Spin conditions in density-matrix bounds: MgNH with Mg–N–H at 165°, (4e, 5o)

The model geometry is Cs, with these bond lengths in Å: Mg–N 1.87; N–H 1.03. Angle: H–N–Mg 112°. From there the angle Mg–N–H is set to 165°. H is the Coulomb Hamiltonian of 4 electrons in the 5 natural orbitals of a CASSCF/cc-pVDZ solution, averaged equally over ³A″ and ¹A″, with 8 inner orbitals (7 a′, 1 a″) kept full. This finite model is defined by its integrals in double precision, and its lower bounds say nothing about the continuum.

Orbitals (Cs labels; main atomic weights; outer means beyond the valence shells):
1 (a′): on N; N 2p 75%, N 2s 17%
2 (a′): on Mg; Mg 3s 76%, Mg 3p 20%
3 (a″): N 2pπ
4 (a′): partly outer
5 (a″): outer N p

The determinant Φ with occupations |21100⟩ and unpaired spins up lies at −254.5824 hartree. E is H's lowest triplet eigenvalue, in millihartree (mEh) from there, and −E will be called the correlation energy. How much does each way of imposing the spin tighten the lower bound, and can the bounds order the triplet and the singlet of this H?

Energy bounds are rounded outwards (lower ones down, upper ones up). The gaps and percentages that follow come from the printed numbers, and are rounded up where marked ≤.

⟨H⟩ is linear in the one- and two-electron density matrices (the moments), so its minimum under conditions that every state obeys is a lower bound, here certified in interval arithmetic. The minimizing moments are called the optimum. With annihilators a, occupations n = a†a and their total N, ⟨B†B⟩ ≥ 0 for any linear combination B of monomials aa (D), a†a† (Q) or a†a (G). For aaa (T1) or a†aa (T2), the three-electron terms cancel in ⟨B†B + BB†⟩ ≥ 0. T2′ is ⟨B†B + CC†⟩ ≥ 0, where C is of type a†aa and B adds single annihilators to it.

Full CI (24 ³A″ functions) gives a state Ψ with the leading weights |21100⟩ 0.985, |01120⟩ 0.0078, |11011⟩ 0.0053, |01201⟩ 0.00073, |11110⟩ 0.00061, |01102⟩ 0.00029 and occupations 1.976, 1.000, 0.995, 0.022, 0.007. Ψ proves E ≤ −25.607 and is numerically exact, so a lower bound's gap to that is its own slack. The lowest singlet (¹A″, led by |21100⟩ 0.985, |01120⟩ 0.0079) is at most −22.398 and the lowest quintet (⁵A″, led by |11110⟩ 0.998, |11011⟩ 0.0017) is at most 579.1.

With only ⟨X(N − 4)⟩ = 0, for X = 1 or a†a, every spin is admitted. ⟨X(S_z − 1)⟩ = 0 admits every S ≥ 1. ⟨S²⟩ = 2 on spin-averaged moments admits mixtures, such as 2/3 singlet and 1/3 quintet (2/3×0 + 1/3×6 = 2). Those trial states give 2/3×(−22.398) + 1/3×579.1 ≈ 178.1, which is above E, so this mixture does no harm. One can also fix ⟨S²⟩ together with any S_z of the triplet. In the top component, S_z = 1, which is Ψ's and has 3 ↑ and 1 ↓ electrons, ⟨S₋S₊⟩ = 2 − 1×2 = 0, so ⟨XS₊⟩ = 0 as well.

Lower bounds on E, with gaps over the correlation energy:
imposed | moments | DQG | DQG+T1 | DQG+T1+T2′ | seconds | ⟨S²⟩ at DQG
no spin | 106 | −28.41 (11%) | −26.979 (5.4%) | −25.636 (0.11%) | 0.03/0.04/0.1 | 2.01
S², averaged | 106 | −28.41 (11%) | −26.547 (3.7%) | −25.633 (0.10%) | 0.03/0.04/0.1 | 2.00
S_z = 1 alone | 249 | −25.786 (0.70%) | −25.608 (≤ 0.0040%) | −25.608 (≤ 0.0040%) | 0.07/0.1/0.4 | 2.00
S², S_z = 0 | 249 | −28.28 (10%) | −26.337 (2.9%) | −25.621 (0.055%) | 0.06/0.1/0.5 | 2.00
S², S_z = 1, S₊ | 249 | −25.785 (0.70%) | −25.608 (≤ 0.0040%) | −25.608 (≤ 0.0040%) | 0.07/0.1/0.4 | 2.00

The top component closes 94% of the averaged DQG gap.

Even in the top component, the DQG optimum violates T1, for example on orbitals 1 [on N], 3 [N 2pπ], 4 [partly outer] and 5 [outer N p]. Take B₁ = a₅↑a₄↓a₄↑, B₂ = a₄↑a₃↑a₁↓ and B₃ = a₄↓a₃↑a₁↑ (braces are anticommutators).
rounded mean of | Ψ | DQG
{B₁†, B₁} = n₄↑n₄↓n₅↑ + (1−n₄↑)(1−n₄↓)(1−n₅↑) = 1 − n₄↑ − n₄↓ − n₅↑ + n₄↑n₄↓ + n₄↑n₅↑ + n₄↓n₅↑ | 0.98515 | 0.98498
{B₂†, B₂} = n₁↓n₃↑n₄↑ + (1−n₁↓)(1−n₃↑)(1−n₄↑) | 0.00335 | 0.00342
{B₃†, B₃} = n₁↑n₃↑n₄↓ + (1−n₁↑)(1−n₃↑)(1−n₄↓) | 0.00188 | 0.00188
{B₁†, B₂} = [n₄↑ + (1−n₄↑)]a†₄↓a†₅↑a₃↑a₁↓ = a†₄↓a†₅↑a₃↑a₁↓ | −0.05655 | −0.05776
{B₁†, B₃} = −[n₄↓ + (1−n₄↓)]a†₄↑a†₅↑a₃↑a₁↑ = −a†₄↑a†₅↑a₃↑a₁↑ | 0.04205 | 0.04311
{B₂†, B₃} = [n₃↑ + (1−n₃↑)]a†₁↓a†₄↑a₄↓a₁↑ = a†₁↓a†₄↑a₄↓a₁↑ | −0.00234 | −0.00237
For B = B₁ + 9B₂ − 10B₃, the last column gives ⟨B†B + BB†⟩ = 0.98498 + 81×0.00342 + 100×0.00188 − 18×0.05776 − 20×0.04311 + 180×0.00237 = −0.02528, against 0.00680 in Ψ. Alone, this 3×3 block gives E ≥ −25.715, closing 39% of the gap.

There too, the DQG optimum violates T2, for example on orbitals 1 [on N], 3 [N 2pπ], 4 [partly outer] and 5 [outer N p]. Take B₁ = a†₄↓a₃↑a₁↑, B₂ = a†₁↓a₅↑a₁↑ and B₃ = a†₄↓a₅↑a₄↑.
rounded mean of | Ψ | DQG
{B₁†, B₁} = n₁↑n₃↑(1−n₄↓) + (1−n₁↑)(1−n₃↑)n₄↓ = n₄↓ + n₁↑n₃↑ − n₁↑n₄↓ − n₃↑n₄↓ | 0.98519 | 0.98502
{B₂†, B₂} = n₁↑(1−n₁↓)n₅↑ + (1−n₁↑)n₁↓(1−n₅↑) | 0.00337 | 0.00344
{B₃†, B₃} = n₄↑(1−n₄↓)n₅↑ + (1−n₄↑)n₄↓(1−n₅↑) | 0.00189 | 0.00189
{B₁†, B₂} = −[n₁↑ + (1−n₁↑)]a†₁↓a†₃↑a₅↑a₄↓ = −a†₁↓a†₃↑a₅↑a₄↓ | 0.05655 | 0.05776
{B₁†, B₃} = [(1−n₄↓) + n₄↓]a†₁↑a†₃↑a₅↑a₄↑ = a†₁↑a†₃↑a₅↑a₄↑ | −0.04205 | −0.04311
{B₂†, B₃} = [n₅↑ + (1−n₅↑)]a†₁↑a†₄↓a₄↑a₁↓ = a†₁↑a†₄↓a₄↑a₁↓ | −0.00234 | −0.00237
For B = B₁ − 9B₂ + 11B₃, the last column gives ⟨B†B + BB†⟩ = 0.98502 + 81×0.00344 + 121×0.00189 − 18×0.05776 − 22×0.04311 + 198×0.00237 = −0.02649, against 0.00717 in Ψ. Alone, this 3×3 block gives E ≥ −25.738, closing 26% of the gap.

With averaged moments, the DQG optimum violates T1, for example on orbitals 2 [on Mg] and 4 [partly outer]. For B = a₄↑a₂↓a₂↑, {B†, B} = n₂↑n₂↓n₄↑ + (1−n₂↑)(1−n₂↓)(1−n₄↑) = 1 − n₂↑ − n₂↓ − n₄↑ + n₂↑n₂↓ + n₂↑n₄↑ + n₂↓n₄↑ has the rounded mean 0.000 in the averaged Ψ, but −0.002 in that optimum.

The singlet is bounded with averaged moments and ⟨S²⟩ = 0. With the top component's bounds and the two trial energies, that encloses its height above the triplet.
conditions | singlet ≥ | at least | at most
DQG | −25.29 | −25.29 − (−25.607) = 0.317 | −22.398 − (−25.785) = 3.387
DQG+T1 | −23.514 | −23.514 − (−25.607) = 2.093 | −22.398 − (−25.608) = 3.210
DQG+T1+T2′ | −22.411 | −22.411 − (−25.607) = 3.196 | −22.398 − (−25.608) = 3.210
DQG proves that the triplet is the lower of the two in these orbitals, and the last rung pins the splitting to a width of 0.014, or 0.44% of the trial energies' difference.